Stark shift of benzothiophene at 3 kV/cm

Treat benzothiophene (SMILES c1ccc2sccc2c1) as a rigid rotor with principal axes a, b and c, ignoring nuclear spin. Its calculated dipole (B3LYP/def2-SVPD) is 0.14 D along the a axis and 0.62 D along the b axis. With no angular momentum about the field, a state is a function of the field's direction n = (x, y, z) in the frame (a, b, c). In GHz, with its rounded rotational constants, a coupling of 0.5034 per D·kV/cm and L = −i n×∇ on the unit sphere,

H = 3.13 L_x² + 1.3 L_y² + 0.917 L_z² − 0.211x − 0.936y.

Bound its lowest eigenvalue E, and how well 3 kV/cm orients the dipole. All claims are about this model, not about experiment.

Bounds, including derived ones and any figure marked "at least", are rounded outwards (lower ones down, upper ones up), and the field term's minimum is rounded down. Gaps and percentages come from the printed bounds.

The field term alone gives E ≥ −0.959488. To use the kinetic energy, take Barta's bound E ≥ min Hψ/ψ with ψ = exp(k·n). The linear part of this local energy is (2.217k_x − 0.211)x + (4.047k_y − 0.936)y, when k_z = 0, and the rest is −3.13(n×k)_x² − 1.3(n×k)_y² − 0.917(n×k)_z². Cancelling the linear part, with k ≈ (0.0952, 0.231, 0), proves E ≥ −0.180. The better choice k = (0.08, 0.21, 0) has

Hψ/ψ ≈ −0.03364x − 0.08613y − 0.04044x² + 0.03081xy − 0.00587y² − 0.14635z².

Add 0.1464(x² + y² + z² − 1), which is zero, and complete the squares:

0.106(x + 0.1454y − 0.1587)² + 0.1383(y − 0.2937)² + 4.7×10⁻⁵ z² − 0.161.

Done in exact fractions, this gives E ≥ −0.1611.

From above, k = (0.093, 0.228, 0) has |⟨n⟩| = coth 2|k| − 1/(2|k|) = 0.161564, with |k| = 0.246238, and energy (0.161564/0.246238)(1.1085·0.093² + 2.0235·0.228² − 0.211·0.093 − 0.936·0.228). Hence E ≤ −0.07759.

For a convergent ladder, keep the spherical harmonics up to J, and within the rest replace the field term by its minimum, about −0.959488. That lowers H and leaves only shell J + 1 coupled; higher shells lie above 0.917(J + 2)(J + 3) − 0.959488. At J = 0 the coupled levels solve E = −0.211²/[3(1.2575 − E)] − 0.936²/[3(3.0875 − E)], the rest of shell 1 lies at 3.4705, and the bound is the least of all these.

J | lower | Ritz (upper) | gap/|E| | time
0 | −0.11 | 0 | 141% | 10 ms
1 | −0.07780 | −0.07727 | 0.68% | 5 ms
2 | −0.07774011 | −0.07773939 | 0.00093% | 5 ms
3 | −0.077740063 | −0.077740062 | 1.3×10⁻⁶% | 7 ms

So the exponentials miss E by 107% from below and 0.19% from above, and the ladder passes them at J = 0 and J = 2. Second-order perturbation theory, −(0.211²/2.217 + 0.936²/4.047)/3 = −0.07885, is too low by at least 0.0011. Harmonic libration about the field, with quanta 1.327 and 2.416, gives half their sum less 0.959488, or 0.91201, too high by at least 0.98. Taken alone, the dipole along a gives [−0.0066792, −0.0066791] and the dipole along b gives [−0.071292, −0.071291]; their sum is too low by at least 0.00023.

E is concave in the field, and its slope against the relative field is −√(0.211² + 0.936²)⟨cos⟩, for the angle between dipole and field. At 2.97 and 3.03 kV/cm it is at least −0.076215 and −0.079281, against at most −0.07774 midway. So (−0.076215 + 0.07774)/0.01 ≤ √(0.211² + 0.936²)⟨cos⟩ ≤ (−0.07774 + 0.079281)/0.01, and for benzothiophene ⟨cos⟩ lies in [0.1589, 0.1607]. The last Ritz state has ⟨n⟩ = (0.061, 0.15, 0), uncertified, for a dipole along (0.22, 0.976, 0). The next eigenvalue of this H, 2.217 above E without a field, lies in [2.190884, 2.190885] by the last row's matrices, which is 2.26862 to 2.26863 above it.

Gaps and ratios use the printed bounds unless stated. Intermediate decimals and uncertified values are each rounded from full precision, but the libration estimate uses the printed ones. The comparisons with E use the table's best bounds, which are tighter than the worked exponentials'.